The spinless Salpeter equation for a particle of mass 0.5 in a sum of two powers

In the continuum in three dimensions (ħ = c = 1), H = √(p² + 0.25) + V(r), with V = r + √r. Bound the lowest level E for ℓ = 0, 1 and 3. Gaps are relative to the kinetic energy, without the rest mass.

Bounds are rounded outwards (lower ones down, upper ones up). Gaps and other percentages come from the printed numbers.

Two local substitutes for the root give lower bounds. One is Herbst's inequality, which in the sector ℓ is |p| ≥ C/r with C = 2Γ(ℓ/2 + 1)²/Γ(ℓ/2 + ½)². It's applied after √(p² + 0.25) ≥ s|p| + 0.5√(1 − s²) for any s in [0, 1]. The other uses that the square root is operator monotone: for any φ(r), 0.25 + p² ≥ M = 0.25 + φ′ + (2ℓ + 2)φ/r − φ², so H ≥ V + √M if M ≥ 0. From above, the root lies below each tangent (0.25 + p² + μ²)/(2μ), which gives a Schrödinger operator, and Ritz's method can take it exactly in momentum space. All bounds are proved in interval arithmetic. Brackets show the gap to the best bound on the other side.

For ℓ = 0, where the kinetic energy is about 1.03 (uncertified):
- With C = 2/π and s = 0.91, V + 0.91C/r ≥ 2.34, with its minimum at r ≈ 0.59, and the mass adds about 0.207, so E ≥ 2.54 (75%).
- φ = 2.92r e^(−r) gives M = 0.25 + 8.76e^(−r) − 2.92r e^(−r) − 8.5264r²e^(−2r) and E ≥ 3.00 (30%), tightest at r = 0.
- φ = 2r e^(−r) + 0.44r/(0.2 + r) gives M = 0.25 + 1.32/(0.2 + r) − 0.44r/(0.2 + r)² − 0.1936r²/(0.2 + r)² + 6e^(−r) − 2r e^(−r) − 1.76r²e^(−r)/(0.2 + r) − 4r²e^(−2r) and E ≥ 3.12 (19%), tightest at r ≈ 0.82.
- The best φ solves a Klein–Gordon problem: a validated node count shows 0.25 + p² ≥ max(3.2 − V, 0)², so E ≥ 3.20 (11%).
- The nonrelativistic tangent μ = 0.5 adds 0.5 to the level of p² + V, at most 3.518, so E ≤ 4.02 (80%).
- The tangent μ = 1.6 adds about 0.878 to the level of p²/3.2 + V, at most 2.553, so E ≤ 3.44 (23%).
- The radial function e^(−1.7r) has ⟨V⟩ ≈ 1.784 and ⟨p²⟩ = 2.89, so Jensen's inequality would put its kinetic term below 1.773. Its momentum density, ∝ p²/(p² + 2.89)⁴, gives about 1.553, so E ≤ 3.34 (14%).
- Polynomials of 4, 6 and 8 terms times e^(−2.5r) give E ≤ 3.3110, 3.3107 and 3.3107 (1 s).
So 3.20 ≤ E ≤ 3.3107, a gap of 11%. The last Ritz step gained under 0.1% of that.

For ℓ = 1, where the kinetic energy is about 1.41 (uncertified):
- With C = π/2 and s = 0.96, V + 0.96C/r ≥ 3.507, with its minimum at r ≈ 1.0, and the mass adds about 0.140, so E ≥ 3.64 (40%).
- φ = 3.1r/(1 + r²) gives M = 0.25 + 15.5/(1 + r²) − 15.81r²/(1 + r²)² and E ≥ 3.96 (18%), tightest at r ≈ 0 and 1.2.
- φ = 2.4r/(1 + r²) + 0.8r e^(−0.5r) gives M = 0.25 + 4e^(−0.5r) − 0.4r e^(−0.5r) + 12/(1 + r²) − 0.64r²e^(−r) − 3.84r²e^(−0.5r)/(1 + r²) − 10.56r²/(1 + r²)² and E ≥ 4.02 (13%), tightest at r ≈ 0 and 1.3.
- The best φ gives E ≥ 4.155 (3.9%).
- The nonrelativistic tangent μ = 0.5 adds 0.5 to the level of p² + V, at most 4.7982, so E ≤ 5.299 (81%).
- The tangent μ = 1.9 adds about 1.0158 to the level of p²/3.8 + V, at most 3.2976, so E ≤ 4.314 (11%).
- The radial function r e^(−2r) has ⟨V⟩ = 5/4 + 315√π/512 ≈ 2.3405 and ⟨p²⟩ = 4, so Jensen's inequality would put its kinetic term below 2.0616. Its momentum density, ∝ p⁴/(p² + 4)⁶, gives about 1.8917, so E ≤ 4.233 (5.5%).
- Polynomials of 4, 6 and 8 terms times r e^(−3r) give E ≤ 4.21021, 4.20999 and 4.20999 (1.1 s).
So 4.155 ≤ E ≤ 4.20999, a gap of 3.9%. The last Ritz step gained under 0.1% of that.

For ℓ = 3, where the kinetic energy is about 1.99 (uncertified):
- With C = 9π/8 and s = 0.98, V + 0.98C/r ≥ 5.029, with its minimum at r ≈ 1.6, and the mass adds about 0.099, so E ≥ 5.12 (20%).
- φ = 3.26r e^(−0.5r) gives M = 0.25 + 29.34e^(−0.5r) − 1.63r e^(−0.5r) − 10.6276r²e^(−r) and E ≥ 5.436 (4.5%), tightest at r ≈ 2.0.
- φ = 2.6r e^(−0.5r) + 0.5r/(0.5 + r) gives M = 0.25 + 4.5/(0.5 + r) + 23.4e^(−0.5r) − 1.3r e^(−0.5r) − 0.5r/(0.5 + r)² − 0.25r²/(0.5 + r)² − 2.6r²e^(−0.5r)/(0.5 + r) − 6.76r²e^(−r) and E ≥ 5.451 (3.8%), tightest at r ≈ 1.8.
- The best φ gives E ≥ 5.506 (1.0%).
- The nonrelativistic tangent μ = 0.5 adds 0.5 to the level of p² + V, at most 6.8325, so E ≤ 7.333 (92%).
- The tangent μ = 2.5 adds 1.3 to the level of p²/5 + V, at most 4.3080, so E ≤ 5.608 (5.1%).
- The radial function r³ e^(−2.6r) has ⟨V⟩ ≈ 3.0282 and ⟨p²⟩ = 6.76, so Jensen's inequality would put its kinetic term below 2.6477. Its momentum density, ∝ p⁸/(p² + 6.76)¹⁰, gives about 2.5156, so E ≤ 5.544 (1.9%).
- Polynomials of 4, 6 and 8 terms times r³ e^(−4r) give E ≤ 5.52675, 5.52655 and 5.52653 (1.1 s).
So 5.506 ≤ E ≤ 5.52653, a gap of 1.0%. The last Ritz step gained under 0.1% of that.

The step from ℓ = 0 to ℓ = 1 is therefore between 0.84 and 1.01.